Two-sided bounds on the ionization energies of propynal

Propynal, C₃H₂O, has the SMILES C#CC=O, whose order numbers its heavy atoms. It is held planar, with these (y, z) in Å: C1 (0.40, −1.49), C2 (0.11, −0.32), C3 (−0.29, 1.08), O4 (0.49, 2.01), H on C1 (0.68, −2.52), H on C3 (−1.39, 1.24). Ĥ is the Coulomb Hamiltonian of 8 electrons (20 more are frozen) in 8 orbitals: 1a″² 11a′² 12a′² 2a″² of Hartree–Fock (RHF) in cc-pVDZ, and the span of their 4 most occupied MP2 natural virtuals. Its rounded integrals define a finite-basis problem, not the continuum one. Energies are in eV, with totals counted from E(RHF) = −189.555 Eh. The Fock levels are 1a″ −15.15 (50% on O4), 11a′ −12.51 (74% on O4), 12a′ −11.66 (51% on C1), 2a″ −11.49, 3a″ 5.00 (34% on C1), 13a′ 8.19 (50% on C2), 4a″ 11.58 (35% on C2) and 14a′ 25.42. Percentages are uncertified weights of orbitals on atoms and, below, of vectors in excitations i → a of the RHF determinant (only the largest are listed).

ψ is the lowest of 900 ¹A′ states (in Cs). Bound the vertical ionization energies I₁ ≤ I₂ ≤ …, counted within each symmetry, to ²A″ and ²A′ states of C₃H₂O⁺ in the same orbitals, with trial spaces of up to n + 1 holes and n particles (1h, 2h1p, …) and sharp floors under higher levels. Bounds are rounded outwards. Widths are taken from the printed bounds; other table entries, intermediate steps and diagnostics use unrounded values.

As exceptions, the intervals for I + ε and comparisons between bounds come from the printed numbers. In the tables, the Ritz value θ₁ is an upper bound, and so is rounded up.

A converged Temple bound fixes ψ's energy at −3.2701. Counted from there, Ritz values θ_j are upper bounds on I_j. Let W be the Gram matrix of their residuals, with W₁₁ = σ₁². Let β_m be level m + 1, rounded down after an untimed diagonalization and proved by a Cholesky factorization, so that I_(m+1) ≥ β_m. If θ_m < β_m, the eigenvalues of the m×m matrix θ_j δ_jk − W_jk/√((β_m − θ_j)(β_m − θ_k)) are lower bounds on I₁ to I_m (Lehmann; Temple for m = 1).

²A″ has 1176 states, beginning with 89% 2a″ hole, 80% 1a″ hole, 92% 11a′ 12a′ → 3a″ and 91% 11a′ 12a′ → 3a″, and β₁ = 14.49, β₂ = 17.80 and β₃ = 18.07. The bare 2a″ hole has θ = 11.485 + 3.270, and 12% of its variance is from 2h1p terms; its largest part is 14% 1a″ 11a′ 2a″ → 3a″ 14a′. At 3h2p, θ₁ = 11.965, θ₂ = 14.849, W₁₁ = 9.628, W₂₂ = 16.45 and |W₁₂| = 2.894. Temple gives I₁ ≥ 11.965 − 9.628/(14.49 − 11.965) ≈ 8.15. For m = 2 the diagonal is 11.965 − 9.628/5.835 = 10.31 and 14.849 − 16.45/2.951 = 9.27, and the coupling 2.894/√(5.835×2.951) = 0.697, so I₁ ≥ 8.92 and I₂ ≥ 10.66.
space | size | ms | θ₁ | σ₁ | I₁ ≥ (m = 1) | I₁ ≥ (m = 2) | I₁ ≥ (m = 3) | I₂ without β₁
1h | 2 | 3 | 14.76 | 9.98 | – | – | – | ≤ 18.42
2h1p | 34 | 2 | 14.13 | 8.96 | −205 | −47.06 | – | [−6.76, 16.62]
3h2p | 206 | 4 | 11.97 | 3.10 | 8.15 | 8.92 | – | [10.66, 14.85]
4h3p | 588 | 22 | 11.90 | 2.51 | 9.46 | 10.78 | 3.85 | [13.13, 14.58]
5h4p | 970 | 97 | 11.803 | 0.460 | 11.724 | 11.767 | 11.768 | [14.35, 14.51]
6h5p | 1142 | 160 | 11.802 | 0.308 | 11.766 | 11.785 | 11.786 | [14.479, 14.499]
At 5h4p, m = 3 is 2.3 times as tight as Temple. At 4h3p, m = 3 is 3.3 times looser than Temple.

²A′ has 1176 states, beginning with 85% 11a′ hole, 90% 12a′ hole, 83% 11a′ 2a″ → 3a″ and 47% 12a′ 2a″ → 3a″, and β₁ = 12.06, β₂ = 17.43 and β₃ = 18.29. The bare 12a′ hole has θ = 11.665 + 3.270, and 5.0% of its variance is from 2h1p terms; its largest part is 14% 1a″ 11a′ 12a′ → 3a″ 14a′. At 4h3p, Temple gives I₁ ≥ 11.521 − 2.427²/(12.06 − 11.521) ≈ 0.59.
space | size | ms | θ₁ | σ₁ | I₁ ≥ (m = 1) | I₁ ≥ (m = 2) | I₁ ≥ (m = 3) | I₂ without β₁
1h | 2 | 3 | 14.94 | 9.86 | – | −70.48 | – | [−24.02, 15.79]
2h1p | 34 | 2 | 13.61 | 8.35 | – | −18.85 | – | [−4.64, 14.67]
3h2p | 206 | 5 | 11.82 | 4.46 | −67.93 | 8.26 | – | [10.59, 12.20]
4h3p | 588 | 23 | 11.53 | 2.43 | 0.59 | 10.51 | 10.64 | [10.99, 12.17]
5h4p | 970 | 96 | 11.43 | 0.931 | 10.05 | 11.28 | 11.29 | [12.041, 12.063]
6h5p | 1142 | 170 | 11.417 | 0.374 | 11.198 | 11.392 | 11.395 | [12.045, 12.063]
At 3h2p, m = 2 is 22 times as tight as Temple.

The best bounds, including those from β, compare with Koopmans' theorem (ε is the Fock level, as rounded) as follows, for the distinct tabulated levels enclosed to within 2 eV:
state | largest part | I | width/I | Koopmans' −ε | I + ε
1 ²A′ | 85% 11a′ hole | [11.395, 11.417] | 0.19% | 12.51 | [−1.115, −1.093]
1 ²A″ | 89% 2a″ hole | [11.786, 11.802] | 0.14% | 11.49 | [0.296, 0.312]
2 ²A′ | 90% 12a′ hole | [12.06, 12.063] | 0.025% | 11.66 | [0.400, 0.403]
2 ²A″ | 80% 1a″ hole | [14.49, 14.499] | 0.062% | 15.15 | [−0.660, −0.651]

So 1 ²A′ lies at least 0.369 eV below 1 ²A″, against Koopmans' order.